Ground-state bootstrap of a triangle of quartic oscillators

On the whole of ℝ³, with ħ = 1, H = ½(p_x² + p_y² + p_z²) + V and
  V = 0.5(x² + y² + z²) + 0.5(x⁴ + y⁴ + z⁴) + 2(xy + xz + yz).
Bound the ground energy E₀ on both sides.

Bounds, including derived ones, are rounded outwards (lower ones down, upper ones up). Widths, growth factors and percentages come from the printed numbers, and keep two significant digits.

Expanded, V = 0.5x⁴ + 0.5y⁴ + 0.5z⁴ + 0.5x² + 2xy + 2xz + 0.5y² + 2yz + 0.5z². The ground state is invariant under (x, y, z) → (−x, −y, −z), (y, z) → (z, y) and (x, y) → (y, x). The partial derivatives of V are
  V_x = 2x³ + x + 2y + 2z
  V_y = 2y³ + 2x + y + 2z
  V_z = 2z³ + 2x + 2y + z
Stationarity, ⟨[H, O]⟩ = 0, gives
  O = xp_x: ⟨p_x²⟩ = 2⟨x⁴⟩ + ⟨x²⟩ + 2⟨xy⟩ + 2⟨xz⟩
So E₀ = ⟨ε⟩, with ε = 1.5x⁴ + 1.5y⁴ + 1.5z⁴ + x² + 4xy + 4xz + y² + 4yz + z².

Every state has ⟨O†O⟩ ≥ 0, and the ground state also has ⟨O†[H, O]⟩ ≥ 0, as O cannot lower its energy. For O = ∂_x + W, with a polynomial W, these are ⟨P⟩ ≥ 0 and ⟨N⟩ ≥ 0, where
  P = xV_x + W² − W_x, N = ½V_xx − 2WV_x + 0.5|∇W|², and likewise in the other variables.

From below:
  O = ∂_x + 1.2x + 0.6y + 0.6z: P₁ = 2x⁴ + 2.44x² + 3.44xy + 3.44xz + 0.36y² + 0.72yz + 0.36z² − 1.2
  O = ∂_y + 0.6x + 1.2y + 0.6z: P₂ = 2y⁴ + 0.36x² + 3.44xy + 0.72xz + 2.44y² + 3.44yz + 0.36z² − 1.2
  O = ∂_z + 0.6x + 0.6y + 1.2z: P₃ = 2z⁴ + 0.36x² + 0.72xy + 3.44xz + 0.36y² + 3.44yz + 2.44z² − 1.2
  ε − 0.5P₁ − 0.5P₂ − 0.5P₃ = 0.5x⁴ + 0.5y⁴ + 0.5z⁴ − 0.58x² + 0.2xy + 0.2xz − 0.58y² + 0.2yz − 0.58z² + 1.8
This equals 1.13 + vᵀGv, where the positive pivots of G's Gaussian elimination show that it is a sum of squares:
  v = (z², yz, y², xz, xy, x², 1), G = [0.5, 0, −0.04, 0, −0.069, −0.04, −0.29; 0, 0.08, 0, 0.069, 0.069, −0.069, 0.1; −0.04, 0, 0.5, −0.069, 0, −0.04, −0.29; 0, 0.069, −0.069, 0.08, 0.069, 0, 0.1; −0.069, 0.069, 0, 0.069, 0.08, 0, 0.1; −0.04, −0.069, −0.04, 0, 0, 0.5, −0.29; −0.29, 0.1, −0.29, 0.1, 0.1, −0.29, 0.67], pivots ≈ 0.50, 0.080, 0.50, 0.011, 0.0039, 0.14, 0.029
Hence E₀ ≥ 1.13.

From above:
  O = ∂_x + 2.5x + 0.1y + 0.1z: N₄ = −10x⁴ − 0.4x³y − 0.4x³z − 2x² − 10.2xy − 10.2xz − 0.4y² − 0.8yz − 0.4z² + 3.635
  O = ∂_y + 0.1x + 2.5y + 0.1z: N₅ = −0.4xy³ − 10y⁴ − 0.4y³z − 0.4x² − 10.2xy − 0.8xz − 2y² − 10.2yz − 0.4z² + 3.635
  O = ∂_z + 0.1x + 0.1y + 2.5z: N₆ = −0.4xz³ − 0.4yz³ − 10z⁴ − 0.4x² − 0.8xy − 10.2xz − 0.4y² − 10.2yz − 2z² + 3.635
  −ε − 0.2N₄ − 0.2N₅ − 0.2N₆ = 0.5x⁴ + 0.08x³y + 0.08x³z + 0.08xy³ + 0.08xz³ + 0.5y⁴ + 0.08y³z + 0.08yz³ + 0.5z⁴ − 0.44x² + 0.24xy + 0.24xz − 0.44y² + 0.24yz − 0.44z² − 2.181
This equals −2.7 + vᵀGv:
  v = (z², yz, y², xz, xy, x², 1), G = [0.5, 0.04, −0.08, 0.04, −0.11, −0.08, −0.22; 0.04, 0.16, 0.04, 0.11, 0.11, −0.11, 0.12; −0.08, 0.04, 0.5, −0.11, 0.04, −0.08, −0.22; 0.04, 0.11, −0.11, 0.16, 0.11, 0.04, 0.12; −0.11, 0.11, 0.04, 0.11, 0.16, 0.04, 0.12; −0.08, −0.11, −0.08, 0.04, 0.04, 0.5, −0.22; −0.22, 0.12, −0.22, 0.12, 0.12, −0.22, 0.519], pivots ≈ 0.50, 0.16, 0.47, 0.045, 0.020, 0.16, 0.012
Hence E₀ ≤ 2.7.

Give weight 1 to x, y and z and weight 2 to each momentum. Both conditions, for all O up to a total weight, and stationarity, for products of two such O, form a semidefinite program in the moments. Its least and greatest ⟨H⟩ bound E₀, and its duals are checked exactly. The width between the bounds is relative to the zero-point energy, E₀ − min V ≈ 2.06.

constraints | free moments | lower | upper | width | seconds
⟨V⟩ with position moments only | 6 | −0.2983 | none | — | 0.03
weight 2, without ⟨O†[H, O]⟩ ≥ 0 | 6 | 1.16 | none | — | 0.04
weight 2 (13 operators) | 6 | 1.16 | 2.49 | 0.65 | 0.06
weight 3 (32 operators) | 15 | 1.7802 | 1.878 | 0.047 | 0.1
weight 4 (71 operators) | 29 | 1.788294 | 1.7902 | 9.3×10⁻⁴ | 0.6
weight 5 (140 operators) | 54 | 1.78837021 | 1.7883765 | 3.1×10⁻⁶ | 3
weight 6 (259 operators) | 92 | 1.78837049 | 1.78837055 | 2.9×10⁻⁸ | 27

Trial states give E₀ ≤ 2.09 (Hartree product) and E₀ ≤ 1.78837050 (24 oscillator states a variable). The bootstrap's upper bound passes the first at weight 3.

With constraints left out at weight 4, each bound's distance from the opposite end of the best interval, [1.78837049, 1.78837050], grows by the factor in brackets:

restriction | lower | upper
no product of two momenta | 1.78788 (×6.4) | 1.7908 (×1.3)
no O above weight 2 mixes variables | 1.7855 (×38) | 1.802 (×7.4)
no O above weight 2 mixes three variables | 1.788281 (×1.2) | 1.7903 (×1.1)
⟨O†O⟩ only without momenta | 1.44 (×4600) | 1.98 (×100)
⟨O†O⟩ only to weight 3 | 1.7826 (×75) | 1.827 (×21)

The same constraints bound other means. The further columns are uncertified.

mean of | certified at weight 4 | a loose optimum at weight 2, without ⟨O†[H, O]⟩ ≥ 0 | Hartree product state
x² | [0.3920, 0.3941] | 0.65 | 0.31
xy | [−0.1030, −0.1018] | −0.23 | 0 within 10⁻⁴
x⁴ | [0.4079, 0.4095] | 0.43 | 0.26
p_x² | [0.80042, 0.80127] | 0.60 | 0.83

The covariance of x and y is in [−0.1030, −0.1018], so they are anticorrelated. The variance of x is at least 0.392, so the dipole sum rule makes its polarizability at least 4 × 0.392² ≥ 0.614. A Gaussian with variances 0.3, 0.3 and 0.3 gives E₀ ≤ 2.105, above the best upper bound by 15% of the zero-point energy.